A moment bootstrap for the Kondo–Hubbard model on the comb at n = 1

Spin-½ electrons move on an infinite one-dimensional lattice with sites A and B in each cell. Each site i also has a localized spin ½, labelled i′. Each cell's bonds, with the far end's cell offset in brackets, are of two types:
  α (backbone): A–A(1)
  β (teeth): A–B
Coordination numbers are 3 for A, and 1 for B.

  H = −Σ_bonds t T_ij + Σ_sites [(U/2) q_i² + J_K S_i·S_i′],

with T_ij = Σ_σ (c†_iσ c_jσ + h.c.), q_i = n_i − 1 and S_i the spin at i. Here t = 1, U = 5 and J_K = −8. There is n = 1 electron per site, and e is the ground-state energy per site. Which families of operators raise the lower bound on e most?

Bounds on e are rounded outwards (lower ones down, upper ones up). Gaps and percentages come from the rounded bounds.

For any operators O_a, the matrix ⟨O_a† O_b⟩ is positive semidefinite. The expectation values (moments) of a ground state averaged over the symmetries of H, particle–hole included, obey this. So the least energy of all symmetric moments that do, and that have the given density, is a lower bound, which a sum of squares certifies. Sites are named by position, so B1 is site B of cell 1. The equations of motion
  [c↑(A1), H] = −[c↑(A0) + c↑(B1) + c↑(A2)] + 5(n↓(A1) − ½) c↑(A1) − 4(S(A1′)·σ c(A1))↑,
  [c↑(B0), H] = −c↑(A0) + 5(n↓(B0) − ½) c↑(B0) − 4(S(B0′)·σ c(B0))↑
suggest which O to try, with σ the Pauli matrices.

Positive density matrices on single bonds, kept throughout, give e ≥ −2.60175. At that optimum the amplitudes g = ⟨c†_i↑ c_j↑⟩ around the unprimed orbital of site A have Σg² = 3 × 0.2743² ≈ 0.226, within Pauli's limit ⟨n↑⟩(1 − ⟨n↑⟩) = 0.500 × 0.500 ≈ 0.250. Operators are taken from windows: those of radius 0 to 5, counted in bonds, around the site B0 hold 1, 2, 4, 8, 12 and 16 sites. Taking as O every c_i and c†_i in the largest window gains nothing at this precision. That optimum has Σg² = 3 × 0.2743² ≈ 0.226. The orbital is empty, spin up, spin down or doubly occupied with probabilities 0.054, 0.446, 0.446 and 0.054, for which Cauchy–Schwarz allows 0.446(√0.054 + √0.054)² ≈ 0.096, so no state has these moments. Adding b_iσ = (2n_i,−σ − 1)c_iσ and S_i′ c_i gives −2.30290. With windows of radius 0, 1, 2, 3 and 5 this bound is −2.60175, −2.60175, −2.30934, −2.30313 and −2.30290.

Upper bounds come from trial states. Uncorrelated sites, filled at random so as to minimize just the on-site terms, have energy −2. A Fermi sea among frozen local spins (hardly any net spin) gives e ≤ −2.21541. Matrix-product states of bond dimension 16, 40 and 100 give e ≤ −2.24344, −2.24466 and −2.24501. A gap is the distance from a lower bound to −2.24501, relative to the energy −2 + 2.24501 = 0.24501 gained over the uncorrelated sites.

Each round now tries every remaining family and keeps the best. One-site operators fill the window of radius 4, and the others that of radius 3, which has 7 bonds. Here a pair i, j is a bond; a triple i, j, k is any three connected sites; l is two bonds from i. Adjoints and all spin components are included, and an index may be primed. A ground state also has ⟨[H, O]⟩ = 0, which is tried for number-conserving O of low degree whose equation needs no new moments. Trials above a size limit were skipped. Each entry is the rise of the rounded lower bound, in percent of the distance 0.05789 from −2.30290 to the upper bound, and 0 stands for anything under 0.05.
family | new moments at first | round 1 | round 2 | round 3 | round 4
{n_i, n_i², S_i S_i′, S_i, c†_i c_j} | 211 | 1.0 | 0 | 0 | not tried
{c_i c_i, c_i c_j} | 30 | 0 | 0 | 0 | 0
q_i c_j | 71 | 3.2 | 0.8 | 0.2 | not tried
S_i c_j | 247 | 67.0 | kept | kept | kept
c†_i c_j c_j | 70 | 2.0 | 0.7 | 0.2 | not tried
S_i S_j | 249 | 0 | 0.7 | 0 | not tried
{c†_i b_j, b†_i b_j} | 119 | 0 | 0 | 0 | not tried
S_i b_j | 247 | 54.9 | 7.7 | kept | kept
c†_i c_j c_k | 421 | 0 | 1.3 | 0.7 | kept
c†_i c_l | 57 | 0 | 0 | 0 | 0
⟨[H, O]⟩ = 0 | 0 | 0.1 | 0.2 | 0.3 | 0.9
Once S_i c_j is in, the gain from c†_i c_j c_k grows from 0% to 1.3%. Once S_i c_j is in, the gain from S_i S_j grows from 0% to 0.7%. Most of what S_i b_j offered in round 1 is also supplied by S_i c_j. Most of what q_i c_j offered in round 1 is also supplied by S_i c_j.

In the ladder each row adds to those above it. The last columns are some uncertified means at one optimum. Sums and limits use their unrounded values.
added | moments | largest matrix | seconds for this solve alone | lower bound | gap | q_i² on A | S_i·S_i′ on B | q_i² on B | T_ij on α | T_ij on β | Σg² | its Cauchy–Schwarz limit
bonds only | 56 | 10 | <0.1 | −2.60175 | 146% | 0.108 | 0.222 | 0.108 | 1.097 | 1.097 | 0.226 | 0.096
c_i | 65 | 16 | <0.1 | −2.60175 | 146% | 0.108 | 0.222 | 0.108 | 1.097 | 1.097 | 0.226 | 0.096
{b_i, S_i′ c_i} | 134 | 48 | <0.1 | −2.30290 | 24% | 0.082 | 0.242 | 0.030 | 0.532 | 0.580 | 0.056 | 0.075
S_i c_j | 381 | 76 | 0.2 | −2.26413 | 7.8% | 0.075 | 0.242 | 0.030 | 0.461 | 0.548 | 0.045 | 0.069
S_i b_j | 753 | 104 | 0.8 | −2.25966 | 6.0% | 0.074 | 0.242 | 0.030 | 0.451 | 0.543 | 0.044 | 0.069
c†_i c_j c_k | 1570 | 158 | 5 | −2.25925 | 5.8% | 0.074 | 0.242 | 0.030 | 0.450 | 0.543 | 0.044 | 0.069
⟨[H, O]⟩ = 0 | 1570 | 158 | 4 | −2.25874 | 5.6% | 0.073 | 0.243 | 0.029 | 0.445 | 0.541 | 0.043 | 0.068
A spin with three neighbours has Σ_j S_i·S_j ≥ −1.25. In the row 'c_i', the unprimed orbital of site A holds a spin with probability 0.892, which allows −1.115, yet the sum is −1.430. The later rows respect this to 0.01 on that orbital.

From the bound −2.25874 after round 4, leaving out {b_i, S_i′ c_i} costs 0.09904; c_i costs 0.03888; S_i c_j costs 0.01070; S_i b_j costs 0.00419; c†_i c_j c_k costs 0.00075; ⟨[H, O]⟩ = 0 costs 0.00051.

The gap 0.01373 of the best bound splits among the terms of H by the difference of their uncertified means:
term | coefficient per site | mean in the bound | in the best trial state | part of the gap
S_i·S_i′ on A | −4 | 0.23095 | 0.23204 | −0.0044
q_i² on A | 1.25 | 0.07348 | 0.06915 | −0.0054
S_i·S_i′ on B | −4 | 0.24255 | 0.24259 | −0.0002
q_i² on B | 1.25 | 0.02918 | 0.02898 | −0.0003
T_ij on α bonds | −0.5 | 0.44498 | 0.40347 | 0.0208
T_ij on β bonds | −0.5 | 0.54115 | 0.53481 | 0.0032

Result: −2.25874 ≤ e ≤ −2.24501, a gap of 5.6%. The best mean-field energy found, −2.21541, is too high by 0.02960 to 0.04333.